Gap at charge neutrality of a Dirac cone in a rectangular superlattice with plane group p2gg

In the infinite plane, H = σ·p + U + mσz with p = −i∇ and

U = −C₁ + 1.5 C₂
m = 0.3
C₁ = cos x cos y
C₂ = sin x sin 2y

The coordinates are the phases of the reciprocal basis vectors b₁ and b₂, the second anticlockwise of the first, and energies are in units of ħ|b₁| times the cone's velocity. Reciprocal vectors G = (h, j) have integer entries, and |G|² = h² + 2j². Number the bands in order as …, −1, 1, …, continuing from the bare cones. Bound Δ = min E₁(k) − max E₋₁(k).

Bounds, including those on ‖W‖ and |k| below, are rounded outwards (lower ones down, upper ones up). Percentages and bounds on Δ come from the printed numbers.

Subdivision bounds the two entries of W = U + mσz: −1.37 ≤ 0.3 − C₁ + 1.5 C₂ ≤ 1.97 and −1.97 ≤ −0.3 − C₁ + 1.5 C₂ ≤ 1.37. So ‖W‖ ≤ 1.97.

H has no lowest level, so a truncated matrix A gives no bound by itself. In the window |E| < 0.83, and for |k| ≤ 0.867, an omitted wave keeps a margin d = |G| − 0.867 − 1.97 − 0.83. If every d is positive, the omitted block of H − E has an inverse between ±1/d, even while W is being switched on. So by the Schur complement, with N states kept, bands −1 and 1 lie between levels N/2 and N/2 + 1 of A − R and the same levels of A + R, where R = Σ W|p⟩⟨p|W/d over the omitted states. A bound counts only if it falls inside the window. Where a coarse search puts the edges:

states | least d | E₋₁ at Γ, in A | certified | E₁ at Γ, in A | certified
22 | (√6 − 0.867) − 2.8 ≈ −1.22 | −0.2520 | no bound | 0.2520 | no bound
46 | (√11 − 0.867) − 2.8 ≈ −0.35 | −0.2211 | no bound | 0.2211 | no bound
94 | (√22 − 0.867) − 2.8 ≈ 1.02 | −0.2201 | [−0.257, −0.179] | 0.2201 | [0.179, 0.257]
170 | (√38 − 0.867) − 2.8 ≈ 2.50 | −0.21562 | [−0.21602, −0.21521] | 0.21562 | [0.21521, 0.21602]
266 | (√59 − 0.867) − 2.8 ≈ 4.01 | −0.21556 | [−0.21572, −0.21540] | 0.21556 | [0.21540, 0.21572]

In A, E₋₁ is too low with 22, 46 or 94 states, and E₁ is too high with 22, 46 or 94 states. The lattice's symmetries, with the spin turned to match and time reversed for each reflection, leave 1/4 of the zone, a quadrilateral with corners Γ = (0, 0), X = (1/2, 0), Y = (0, 1/2) and S = (1/2, 1/2).

k | bare cones | E₋₁ | E₁
Γ | 0, 0 | [−0.216, −0.215] | [0.215, 0.216]
X | −0.50, 0.50 | [−0.439, −0.438] | [0.438, 0.439]
Y | −0.71, 0.71 | [−0.650, −0.648] | [0.648, 0.650]
S | −0.87, 0.87 | [−0.718, −0.717] | [0.717, 0.718]

A is affine in k. On a triangle, the top Ritz value of A + R in the centre's states up to band −1 is convex, and so greatest at a corner. Six triangles give E₋₁ ≤ −0.146:

corners | top Ritz value there
Γ, (0, 1/4), (1/4, 1/4) | −0.146, −0.370, −0.408
Γ, (1/4, 0), (1/4, 1/4) | −0.167, −0.259, −0.385
(0, 1/4), Y, (1/4, 1/4) | −0.380, −0.633, −0.404
(1/4, 0), X, (1/4, 1/4) | −0.270, −0.407, −0.369
(1/4, 1/4), Y, S | −0.419, −0.606, −0.684
(1/4, 1/4), X, S | −0.418, −0.331, −0.672

For E₁, add to A − R a large multiple of the projector on the centre's states up to band −1. By its rank, the least eigenvalue is still at most the level that bounds E₁. That is concave, and so least at a corner. Six triangles give E₁ ≥ 0.146:

corners | least eigenvalue there
Γ, (0, 1/4), (1/4, 1/4) | 0.146, 0.370, 0.408
Γ, (1/4, 0), (1/4, 1/4) | 0.167, 0.258, 0.385
(0, 1/4), Y, (1/4, 1/4) | 0.380, 0.633, 0.403
(1/4, 0), X, (1/4, 1/4) | 0.270, 0.406, 0.368
(1/4, 1/4), Y, S | 0.419, 0.606, 0.683
(1/4, 1/4), X, S | 0.418, 0.330, 0.672

Conversely, E₋₁ ≥ −0.21572 at Γ and E₁ ≤ 0.21572 there too, so Δ ≤ 0.43144. The slack is the distance to that, as a share of its size. Now bisect the worst cell repeatedly, each half keeping its parent's bound if that is better.

triangles | max E₋₁ ≤ | min E₁ ≥ | Δ ≥ | slack | time
6 + 6 | −0.146 | 0.146 | 0.292 | 32% | 2.1 s
24 + 24 | −0.2151 | 0.2151 | 0.4302 | 0.29% | 8.1 s

So 0.4302 ≤ Δ ≤ 0.43144. Discarding the cells whose bounds rule them out puts the maximum within 0.032 of Γ and the minimum within 0.032 of Γ, up to symmetry.